⁸³As in the f5/2–p3/2–p1/2–g9/2 shell model with a Gaussian force, spin 1/2

⁸³As is modelled as five protons outside an inert ⁷⁸Ni core, in the finite basis of the orbits 0f5/2, 1p3/2, 1p1/2 and 0g9/2 at ε = 0, 1.1, 2.5 and 4 MeV. They interact only through the force v exp(−r₁₂²/b²), for oscillator orbitals of length b, with v = −30 MeV in spin singlets and 6 MeV in triplets. Bound E, the lowest of the 103 levels with spin I = 1/2 and either parity.

Bounds are rounded outwards (lower ones down, upper ones up). Gaps come from the printed numbers, and each set of other percentages is rounded to sum to 100%, counting any unlisted rest.

Some diagonal elements of the interaction V, in MeV:
f5/2–f5/2, J = 0, 2, 4: −1.23, −0.45, −0.13
f5/2–p3/2, J = 1…4: 0.30, −0.02, −0.001, −0.70
f5/2–p1/2, J = 2, 3: −0.58, 0.07
p3/2–p3/2, J = 0, 2: −1.77, −0.44
p3/2–p1/2, J = 1, 2: 0.22, −1.10
p1/2–p1/2, J = 0: −0.78
Between J = 0 pairs in f5/2, p3/2, p1/2, g9/2, V ≈ [−1.23, −0.59, −0.37, −1.58; −0.59, −1.77, −1.41, −0.66; −0.37, −1.41, −0.78, −0.52; −1.58, −0.66, −0.52, −1.48].

Average over all determinants of (f5/2)⁵. Pair counts times means of the unrounded V are 10·(−0.308) for f5/2–f5/2. With Σε = 0, this centroid, taken without regard to spin, is −3.08.

H is the sum over 10 pairs of V + (ε₁ + ε₂)/4, whose lowest eigenvalues are at least −3.131 (J = 0⁺), −1.484 (J = 2⁺), −1.091 (J = 0⁺) and −0.614 (J = 4⁺). So E ≥ 10·(−3.131) ≥ −31.31. By Sasaki's bound one pair state holds at most (5 − 1)/2 = 2 pairs, so filling the multiplets gives E ≥ 2·(−3.131) + 8·(−1.484) ≥ −18.14.

Minimizing ⟨H⟩ over two-body density matrices that obey necessary conditions gives a lower bound. Coupled to good angular momentum, the matrix has 65 entries, with ⟨I²⟩ = 3/4. D, Q and G require ⟨O†O⟩ ≥ 0 for O = aa, a†a† and a†a, and T1 and T2 require ⟨O†O + OO†⟩ ≥ 0 for a†a†a† and a†a†a, in blocks labelled by the rank and parity of O. Where a row's optimum clearly violates a block not yet imposed, one is named.
conditions | blocks, largest size | E ≥ | gap | violated eigenvalue | time
D | 13, 6 | −24.12 | 541% | G(1⁺): −1.4 | 30 ms
DQ | 26, 6 | −24.12 | 541% | G(1⁺): −1.4 | 50 ms
DG | 29, 9 | −5.31 | 65% | T2(3/2⁻): −0.042 | 80 ms
DQG | 42, 9 | −5.31 | 65% | T2(3/2⁻): −0.042 | 0.1 s
+T1 | 63, 16 | −5.31 | 65% | T2(3/2⁻): −0.031 | 0.2 s
+T2 | 88, 50 | −5.23 | 63% | – | 1 s
From above, diagonalization in the better parity sector (1,164 states, 0.2 s) gives −2.74. So −5.23 ≤ E ≤ −2.74 MeV, with the lower bound from the +T2 row, whose own certificate isn't printed. Gaps to that upper bound are shares of 3.95 MeV, the depth of V's lowest eigenvalue.

In the trial state, the DQG certificate's squares make up its gap of 2.57 MeV (G 98%, D 2%). Of its 16 G blocks, these matter most. Listed, from unrounded values, are the lowest eigenvalue at the DQ optimum, the MeV lost if the block is dropped, its squares' value in the trial state, and the main transitions in its leading square.
block | eigenvalue | loss | value | transitions
(1⁺) | −1.42 | 5.6 | 1.08 | 45% g9/2→g9/2, 16% p3/2→p3/2, 14% p1/2→p3/2
(3⁺) | −1.42 | 0.54 | 0.49 | 90% g9/2→g9/2, 9% f5/2→f5/2
(2⁻) | −0.34 | 0.34 | 0.08 | 96% g9/2→f5/2, 4% f5/2→g9/2
(3⁻) | −0.23 | 0.034 | 0.03 | 52% g9/2→f5/2, 43% g9/2→p3/2
(4⁻) | −0.23 | 0.030 | 0.19 | 32% g9/2→p3/2, 32% g9/2→p1/2, 25% g9/2→f5/2
(2⁺) | −1.26 | 0.014 | 0.49 | 38% p1/2→p3/2, 31% p3/2→f5/2, 13% p3/2→p1/2
(5⁻) | −0.23 | 0.0058 | 0.03 | 67% g9/2→f5/2, 14% g9/2→p3/2, 13% g9/2→p1/2

The orbits' occupations (uncertified), and the number of pairs in the fullest J = 0 state:
optimum | f5/2 | p3/2 | p1/2 | g9/2 | pairs
DQ | 1.51 | 1.89 | 0.75 | 0.85 | 7.74
DQG | 3.62 | 1.02 | 0.16 | 0.20 | 1.70
+T1 | 3.65 | 1.00 | 0.16 | 0.20 | 1.70
+T2 | 3.66 | 0.98 | 0.16 | 0.20 | 1.72
diagonalization | 3.30 | 1.13 | 0.47 | 0.10 | 0.72

The lowest level of each of these spins, with the same H, has these two lower bounds and upper bound:
I | DQG | +T2 | E ≤
1/2 | −5.31 | −5.23 | −2.74
3/2 | −5.24 | −5.12 | −3.55
5/2 | −5.10 | −4.92 | −4.17
7/2 | −4.89 | −4.62 | −2.71
9/2 | −4.62 | −4.24 | −2.59
11/2 | −4.26 | −3.76 | −2.52
13/2 | −3.81 | −3.18 | −1.51
These figures can't order I = 1/2, 3/2, 7/2 or 9/2 against I = 5/2. Above the I = 5/2 level, I = 11/2 lies at 0.41 to 2.40 and I = 13/2 lies at 0.99 to 3.41 MeV.